The order of the low levels of BHeH⁶⁺ (isosceles triangle with apex angle 120°, R = 1 bohr)

Two electrons move in the continuum around fixed nuclei: He and H are each a distance R from B, at an angle of 120°, where R = 1. In atomic units Ĥ = h₁ + h₂ + 1/r₁₂, with h = −∇²/2 − 2/r_He − 5/r_B − 1/r_H. Energies omit the nuclear repulsion, 5/1 + 10/1 + 2/1.732 ≈ 16.155. The point group is Cs, with He at (0.82, 0, 0), B at (−0.17, −0.13, 0) and H at (−0.78, 0.66, 0). Levels are numbered 1¹A′, 2¹A′, … in each sector. How much of their order can be proved?

Bounds are rounded outwards (lower ones down, upper ones up). Gaps come from the printed numbers.

The states of h below −2.5 are counted by the eigenvalues above 1 of its Birman–Schwinger kernel. Expanding that in 1518 Sturmians, with a bound on the rest, shows that eigenvalue number 15 is at most 0.943, so there are only 14: 10×a′ + 4×a″. Gaussian orbitals |i⟩ approximate those, and 10×a′ + 4×a″ more allow for correlation. Bounds on their residuals prove h ≥ Σ eᵢ|i⟩⟨i| − 2.5(1 − P), where P projects on all 28. These are the main ones used below, with their radius about the centre of charge, their mean inverse distance from each kind of centre (which shows where they sit) and their e:

orbital | √⟨r²⟩ | ⟨1/r_He⟩ | ⟨1/r_B⟩ | ⟨1/r_H⟩ | e
1a′ | 0.403 | 1.02 | 4.99 | 1.00 | −15.517
2a′ | 0.893 | 2.29 | 1.32 | 0.67 | −7.311
3a′ | 0.979 | 0.79 | 1.39 | 1.57 | −6.089
1a″ | 0.957 | 0.90 | 1.39 | 0.83 | −5.634
4a′ | 1.2 | 0.74 | 1.39 | 0.83 | −5.270
5a′ | 1.3 | 1.23 | 1.04 | 0.73 | −3.926

Without repulsion a configuration has its bare energy, the sum of its e. A state with an electron outside P is only known to lie above −15.517 − 2.5 = −18.017, a ceiling on every bound from these orbitals. Bazley's projection restores part of the repulsion: by Cauchy–Schwarz, 1/r₁₂ is at least the operator that is (Q r₁₂ Q)⁻¹ on a set Q of configurations and 0 elsewhere, so that replacement lowers every level. Here Q holds all 784 products, and the true Ĥ in the same space gives upper bounds (22 s). Each gap is relative to the level's distance below the one-electron ion at −15.514.

level | leading configuration (uncertified) | its bare energy | lower | upper | gap
1¹A′ | (1a′)² 98% | −15.517 − 15.517 = −31.034 | −28.304 | −28.059 | 2.0%
1³A′ | 1a′ 2a′ 99% | −15.517 − 7.311 = −22.828 | −21.745 | −21.728 | 0.27%
2¹A′ | 1a′ 2a′ 98% | −15.517 − 7.311 = −22.828 | −21.603 | −21.554 | 0.81%
2³A′ | 1a′ 3a′ 98% | −15.517 − 6.089 = −21.606 | −20.482 | −20.460 | 0.44%
3¹A′ | 1a′ 3a′ 97% | −15.517 − 6.089 = −21.606 | −20.346 | −20.285 | 1.3%
1³A″ | 1a′ 1a″ 98% | −15.517 − 5.634 = −21.151 | −19.991 | −19.969 | 0.49%
1¹A″ | 1a′ 1a″ 96% | −15.517 − 5.634 = −21.151 | −19.870 | −19.821 | 1.1%
3³A′ | 1a′ 4a′ 97% | −15.517 − 5.270 = −20.787 | −19.717 | −19.700 | 0.41%
4¹A′ | 1a′ 4a′ 95% | −15.517 − 5.270 = −20.787 | −19.580 | −19.532 | 1.2%
4³A′ | 1a′ 5a′ 96% | −15.517 − 3.926 = −19.443 | −18.562 | −18.524 | 1.3%
5¹A′ | 1a′ 5a′ 87% | −15.517 − 3.926 = −19.443 | −18.519 | −18.469 | 1.7%

The same calculation puts every other level at −18.371 or above, so exactly 6·1 + 5·3 = 21 states lie lower, counting each level's spin and spatial degeneracy. The proved order is 1¹A′ < 1³A′ < 2¹A′ < 2³A′ < 3¹A′ < 1³A″ < 1¹A″ < 3³A′ < 4¹A′ < 4³A′ < 5¹A′.

Separate Temple–Lehmann bounds with correlated Gaussians narrow 1¹A′ to [−28.0708392, −28.0707553], 1³A′ to [−21.730310, −21.729555] and 1³A″ to [−19.972991, −19.972337].

Where one configuration makes up at least half of both a triplet and a singlet of the same symmetry, the best of these enclosures test Hund's rule. The means are those of the pure configuration in each spin:

configuration | levels | ⟨r₁₂⟩ | ⟨1/r₁₂⟩ | singlet − triplet | lower level
1a′ 2a′ | 1³A′, 2¹A′ | 1.02, 0.974 | 1.13, 1.33 | [0.126555, 0.176310] | triplet
1a′ 3a′ | 2³A′, 3¹A′ | 0.995, 0.938 | 1.19, 1.41 | [0.114, 0.197] | triplet
1a′ 1a″ | 1³A″, 1¹A″ | 0.970, 0.906 | 1.23, 1.44 | [0.102337, 0.151991] | triplet
1a′ 4a′ | 3³A′, 4¹A′ | 1.06, 1.02 | 1.13, 1.36 | [0.120, 0.185] | triplet
1a′ 5a′ | 4³A′, 5¹A′ | 1.28, 1.27 | 0.945, 1.04 | [0.005, 0.093] | triplet